Casimir bounds for spins 1/2 on a ring of 11 with third-neighbour bonds

All 11 sites have spin s = 1/2. H = Σ J Sᵢ·Sⱼ over 22 bonds:
J = 3 on 1–4, 1–9, 2–5, 2–10, 3–6, 3–11, 4–7, 5–8, 6–9, 7–10, 8–11
J = 2 on 1–2, 1–11, 2–3, 3–4, 4–5, 5–6, 6–7, 7–8, 8–9, 9–10, 10–11
Bound E₀, the lowest of its 2048 energies, by splitting H into solvable pieces.

Bounds are rounded outwards (lower ones down, upper ones up). Gaps, the slack and its shares come from the printed numbers.

If H is a sum of pieces, E₀ is at least the sum of their lowest eigenvalues. S(A) sums the spins on the sites A, so S(A)² = Σ s(s+1) + 2Σ Sᵢ·Sⱼ. Two such spins of sizes a and b, coupled to c (written a ⊗ b → c), have S(A)·S(B) = [c(c+1) − a(a+1) − b(b+1)]/2. Images are under the 22 symmetries generated by (2 11)(3 10)(4 9)(5 8)(6 7) and (1 2 3 4 5 6 7 8 9 10 11).

Minimizing each bond, E₀ ≥ −11×2×(1/2)×(1/2 + 1) − 11×3×(1/2)×(1/2 + 1) = −41.25. That would need S₁·S(2,4,9,11) = −4×0.75 = −3, below its minimum −1.5.

A star is a site with some of its neighbours. A linear program shares the couplings among stars:
  0.5 S₁·S(2,4,9,11) ≥ −0.5×(1/2)×(2 + 1) = −0.75 [11 images]
  0.5 S₁·S(2,4,9) ≥ −0.5×(1/2)×(3/2 + 1) = −0.625 [22 images]
Pairs in several pieces get their full J: 4×0.5 = 2 on 1–2; 6×0.5 = 3 on 1–4 (and pairs equivalent by symmetry). So E₀ ≥ −11×0.75 − 22×0.625 = −22. Bicliques such as S(1,3)·S(2,4,11) gain nothing.

S(A)², S(B)² and S(A)·S(B) commute, so mixed pieces are solvable too, bonded or not:
  −0.17 S₁·S(2,3,5,6,10) + 0.03 S(2,3,5,6,10)² is least at 1/2 ⊗ 1/2 → 1: −0.17×0.25 + 0.03×0.75 = −0.02 [22 images]
  1.08 S₁·S(2,4,9,11) + 0.13 S(2,4,9,11)² is least at 1/2 ⊗ 2 → 3/2: 1.08×(−1.5) + 0.13×6 = −0.84 [11 images]
  −0.09 S(1,4)·S(5,6,8) + 0.02 S(1,4)² + 0.03 S(5,6,8)² is least at 1 ⊗ 3/2 → 5/2: −0.09×1.5 + 0.02×2 + 0.03×3.75 = 0.0175 [22 images]
  0.07 S(1,4,7)² ≥ 0.07×(1/2)×(3/2) = 0.0525 [11 images]
  −0.16 S₁·S₃ ≥ −0.16×(1/2)×(1/2) = −0.04; likewise S₁·S₁₀, S₂·S₄, S₂·S₁₁, S₃·S₅, S₄·S₆, S₅·S₇, S₆·S₈, S₇·S₉, S₈·S₁₀ and S₉·S₁₁
Pairs in several pieces get their full J: 2×1.08 + 6×0.06 − 2×0.09 − 2×0.17 = 2 on 1–2; 3×0.26 + 4×0.06 − 2×0.09 − 0.16 − 4×0.17 = 0 on 1–3; 2×1.08 + 2×0.14 + 8×0.06 + 2×0.04 = 3 on 1–4; 2×0.26 + 6×0.06 − 6×0.09 − 2×0.17 = 0 on 1–5; 0.26 + 0.14 + 2×0.06 − 2×0.09 − 2×0.17 = 0 on 1–6 (and pairs equivalent by symmetry). Subtract the squares' s(s+1) terms, 14.19×0.75 = 10.6425. So E₀ ≥ −22×0.02 − 11×0.84 + 22×0.0175 + 11×0.0525 − 11×0.04 − 10.6425 = −19.8.

Any state's mean energy bounds E₀ from above. A collinear state with 2, 4, 6, 8, 10 down frustrates 1–9, 1–11, 2–10, 3–11 and gives −8×0.75 − 10×0.5 + 0.5 + 3×0.75 = −8.25. In a coupled state Sᵢ acts as gᵢS(A) (projection theorem), with g = 1 at first. Joining A to B adds the energy K times the product S(A)·S(B), where K = Σ J gᵢgⱼ over the bonds between them:
  Align S(1,3) to 1: g = 1/2.
  Align S(2,11) to 1: g = 1/2.
  Align S(6,8) to 1: g = 1/2.
  Align S(7,9) to 1: g = 1/2.
  S(1,3) with S₄, 1 ⊗ 1/2 → 1/2: product (0.75 − 2 − 0.75)/2 = −1, K = 3×(1/2) + 2×(1/2) = 2.5, energy −2.5; g scales by (2 − 1)/0.75 = 4/3 and −1/3.
  S₅ with S(6,8), 1/2 ⊗ 1 → 1/2: product (0.75 − 0.75 − 2)/2 = −1, K = 2×(1/2) + 3×(1/2) = 2.5, energy −2.5; g scales by (0.75 − 1)/0.75 = −1/3 and 4/3.
  S(1,3,4) with S(2,11), 1/2 ⊗ 1 → 1/2: product (0.75 − 0.75 − 2)/2 = −1, K = 3×2×(1/2)×(2/3) + 3×(1/2)×(2/3) = 3, energy −3; g scales by (0.75 − 1)/0.75 = −1/3 and 4/3.
  S(5,6,8) with S(7,9), 1/2 ⊗ 1 → 1/2: product (0.75 − 0.75 − 2)/2 = −1, K = 3×2×(1/2)×(2/3) + 3×(1/2)×(2/3) = 3, energy −3; g scales by (0.75 − 1)/0.75 = −1/3 and 4/3.
  S(1,2,3,4,11) with S(5…9), 1/2 ⊗ 1/2 → 1: product (2 − 0.75 − 0.75)/2 = 0.25, K = 2×3×(−2/9)×(2/3) + 2×3×(1/9)×(2/3) + 3×(−2/9)×(−2/9) + 2×(1/9)×(1/9) = −22/81, energy −11/162; g scales by 1/2 and 1/2.
  S(1…9,11) with S₁₀, 1 ⊗ 1/2 → 1/2: product (0.75 − 2 − 0.75)/2 = −1, K = 2×3×(1/3) + 2×2×(1/3) = 10/3, energy −10/3.
So E₀ ≤ −2×2.5 − 2×3 − 11/162 − 10/3 = −2333/162, with S = 1/2.

method | certified E₀ | relative gap to −16.275
22 bonds | ≥ −41.250 | 153%
+ 121 stars | ≥ −22.000 | 35%
+ 33 bicliques | ≥ −22.000 | 35%
77 pieces as above | ≥ −19.800 | 22%
best mixed pieces found on pairs, ≤ 6 connected sites, stars or bicliques (<0.1 s) | ≥ −19.651 | 21%
SDP, ⟨O†O⟩ ≥ 0 for O linear in the spins (5 moments, <0.1 s) | ≥ −32.040 | 96.9%
SDP, O quadratic (65 moments, <0.1 s) | ≥ −17.334 | 6.5%
collinear | ≤ −8.250 | 49%
coupled | ≤ −14.401 | 12%
diagonalization (blocks ≤ 165, <0.1 s) | −16.276 to −16.275 | 0

Uncertified ⟨Sᵢ·Sⱼ⟩, averaged over images, in one of the degenerate ground states (coupled state in brackets): −0.337 (−0.333) on 1–2, −0.268 (−0.214) on 1–4. The last split's slack, −16.275 + 19.8 = 3.525, divides among its pieces by how far their means in that state (from unrounded correlations) exceed their minima:
piece | mean | minimum | share with images
1.08 S₁·S(2,4,9,11) + 0.13 S(2,4,9,11)² | −0.723 | −0.84 | 37%
−0.17 S₁·S(2,3,5,6,10) + 0.03 S(2,3,5,6,10)² | 0.030 | −0.02 | 31%
−0.09 S(1,4)·S(5,6,8) + 0.02 S(1,4)² + 0.03 S(5,6,8)² | 0.0515 | 0.0175 | 21%
0.07 S(1,4,7)² | 0.079 | 0.0525 | 8%
−0.16 S₁·S₃ | −0.031 | −0.04 | 3%

Diagonalization finds S = 1/2 for the ground state. It puts other total spins, led by 3/2, above −13.396, so at least 2.879 higher.